Moment hierarchy for the spin-1/2 Heisenberg model on a bond-depleted simple cubic lattice, J = (0.3, 1, −1)

Spins 1/2 sit on an infinite simple cubic lattice with 1/3 of its bonds removed. Its 3D cell has four sites (A1, A2, B1, B2), and A2(0,−1,0) is A2 shifted by (0,−1,0) cells. Each cell's eight bonds form three symmetry classes:
class 1, J₁ = 0.3: A1–A2(0,−1,0), A1–A2(0,0,1) (making chains)
class 2, J₂ = 1: A1–B1, A2–B2 (making dimers)
class 3, J₃ = −1: A1–B2, A1–B2(1,−1,0), A2–B1, A2–B1(−1,1,0) (making chains)
H = Σ J Sᵢ·Sⱼ counts each bond once, with ħ = 1. Bound the ground-state energy per site, e.

Bounds and proved ranges are rounded outwards (lower ends down, upper ends up), and a tiny safety margin can shift even round values. Gaps and percentages come from the printed numbers.

Let c₁, c₂, c₃ be the means of ⟨S·S⟩ over each class. Then e = 0.15 c₁ + 0.5 c₂ − c₃. Adding angular momenta shows c₂ ≥ −3/4 on a bond, −c₃ ≥ −1/4 on a bond and c₁ + c₂ ≥ −1 on a two-arm star (A1, B1, A2(0,−1,0)). Multiplying by 0.35, 1 and 0.15 and summing gives e ≥ −0.6625.

Any state bounds e from above. These repeat a unit along the given cell vectors, perhaps with commuting or disjoint gates on top, so that interval arithmetic can evaluate them on the infinite lattice.
optimized unit | repeated by | e ≤
four unentangled spins | (1,0,0) (0,1,0) (0,0,1) | −0.4125 + 10⁻⁶
four spins with 8 commuting gates exp(−iθSᶻSᶻ), one a bond, in local axes | (1,0,0) (0,1,0) (0,0,1) | −0.4695
one 16-site cluster | (2,−1,−2) (1,0,1) (0,1,0) | −0.4879
one 16-site cluster joined by three 4-site gates | (2,−1,−2) (1,0,1) (0,1,0) | −0.4900

The matrix ⟨P†Q⟩ over any list of operators is positive semidefinite in every state. A ground state averaged over symmetries keeps its energy, so entries can be equated under translations and 8 point operations, and many vanish or coincide by spin symmetries and time reversal. Optimizing over the remaining entries, or moments, is a semidefinite program, whose dual certificate is verified in interval arithmetic. Lists are centred on A1 and B1, with 1 included, and reach is the sum of an operator's sites' distances from the centre, in bonds. For example, with A1, A2(0,−1,0), B1 as sites 0 to 2, the matrix's real part, summed over components, includes
P \ Q | S₀ | S₁ | S₂ | iS₀×S₁ | iS₀×S₂
S₀ | 3/4 | c₁ | c₂ | −c₁ | −c₂
S₁ | c₁ | 3/4 | ⟨S₁·S₂⟩ | c₁ | 0
S₂ | c₂ | ⟨S₁·S₂⟩ | 3/4 | 0 | c₂
iS₀×S₁ | −c₁ | c₁ | 0 | 3/8 − (1/2)c₁ | (1/2)⟨S₁·S₂⟩
iS₀×S₂ | −c₂ | 0 | c₂ | (1/2)⟨S₁·S₂⟩ | 3/8 − (1/2)c₂

rung | operators added (how many at each centre) | moments | e ≥ | relative gap to −0.4900 | uncertified c₁, c₂, c₃ | seconds
1 | Sᵢ to reach 1 (6+4) | 10 | −1.2376 | 153% | −0.75, −0.75, 0.75 | <0.1
2 | Sᵢ to reach 3 (42+40) | 108 | −1.2376 | 153% | −0.75, −0.75, 0.75 | <0.1
3 | Sᵢ·Sⱼ on bonds to reach 3 (19+15) | 157 | −0.6024 | 23% | −0.46, −0.60, 0.24 | <0.1
4 | Sᵢ×Sⱼ on bonds to reach 5 (53+45) | 526 | −0.5170 | 5.5% | −0.22, −0.53, 0.22 | 0.2
5 | rank-2 SᵢSⱼ on bonds to reach 3 (19+15) | 526 | −0.5170 | 5.5% | −0.22, −0.53, 0.22 | 0.2
6 | products of spins two steps apart to reach 2 (66+39) | 1164 | −0.5108 | 4.2% | −0.18, −0.55, 0.21 | 0.8
7 | three-spin products to reach 2 (40+12) | 1275 | −0.5088 | 3.8% | −0.18, −0.55, 0.21 | 1
8 | Sᵢ to reach 4 (86+78); Sᵢ·Sⱼ on bonds to reach 7 (119+113); Sᵢ×Sⱼ on bonds to reach 7 (119+113); rank-2 SᵢSⱼ on bonds to reach 7 (119+113); three-spin products to reach 4 (104+68) | 4449 | −0.5047 | 3.0% | −0.17, −0.55, 0.20 | 38
Rank 2 is the symmetric traceless part of the tensor product, and pairs two steps apart get all three products. Three-spin products live on connected triples, as Sᵢ(Sⱼ·Sₖ) and Sᵢ·(Sⱼ×Sₖ). The levels of a two-arm star require c₁ + c₂ ≥ −1, but rungs 1, 2 and 3 have −1.50, −1.50 and −1.06. Rung 4 has −0.75.

Starting from rung 7's −0.5088, each group of operators is either dropped or extended by one shell, and the extensions' gains were used to choose rung 8:
operators | e ≥ if dropped | next reach (how many) | moments | e ≥ if extended
Sᵢ | −0.5211 | 4 (86+78) | 1842 | −0.5069
Sᵢ·Sⱼ on bonds | −0.5088 | 5 (53+45) | 1580 | −0.5087
Sᵢ×Sⱼ on bonds | −0.5190 | 7 (119+113) | 2376 | −0.5070
rank-2 SᵢSⱼ on bonds | −0.5088 | 5 (53+45) | 1580 | −0.5088
products of spins two steps apart | −0.5125 | not run | – | –
three-spin products | −0.5108 | 3 (96+60) | 1577 | −0.5078
Dropping Sᵢ costs most, 0.0123 or 65% of that rung's gap. Adding Sᵢ·Sⱼ on bonds gained 0.6352 at first, but none of that is lost by dropping them now.

Rung 8 raises the −0.6625 worked out above to −0.5047, with a separate certificate that isn't printed. So −0.5047 ≤ e ≤ −0.4900, which is 0.0775 to 0.0922 below the unentangled state's −0.4125. Quantum Monte Carlo on 864 sites at temperature 1/40 gives an uncertified −0.4974 ± 0.0001, 50% of the way from the lower bound to the upper. Minimizing and maximizing a mean under rung 7 and e ≤ −0.4900 bounds it too.
symmetry-averaged mean | rung 8, uncertified | best trial state | proved range
c₁ | −0.168 | −0.153 | −0.320 to 0.024
c₂ | −0.553 | −0.536 | −0.671 to −0.417
c₃ | 0.203 | 0.199 | 0.142 to 0.242
S·S on A1–A2 (2 steps) | −0.253 | not run | −0.341 to −0.153
S·S on A1–B1(−1,0,0) (2 steps) | −0.131 | not run | −0.263 to 0.049
S·S on A1–A1(1,0,0) (3 steps) | 0.131 | not run | −0.069 to 0.245
S·S on A1–A2(−1,0,0) (3 steps) | −0.130 | not run | not run
S·S on A1–B2(1,0,0) (4 steps) | 0.125 | not run | not run

At other values of J₃, rung 7 and a state with commuting gates, its repeating unit and angles chosen afresh for each row, give these bounds, beside the rung's uncertified means:
J₃ | e ≥ | e ≤ | relative gap | c₁ | c₂ | c₃ | S·S on A1–A2
−1.75 | −0.6750 | −0.6350 | 6.3% | −0.22 | −0.47 | 0.23 | −0.30
−1.5 | −0.6177 | −0.5777 | 6.9% | −0.21 | −0.49 | 0.23 | −0.29
−1.25 | −0.5620 | −0.5222 | 7.6% | −0.20 | −0.52 | 0.22 | −0.28
−0.75 | −0.4598 | −0.4222 | 8.9% | −0.15 | −0.60 | 0.18 | −0.22
−0.5 | −0.4186 | −0.3857 | 8.5% | −0.10 | −0.66 | 0.14 | −0.17
0 | −0.3796 | −0.3749 | 1.3% | −0.06 | −0.74 | 0.00 | 0.00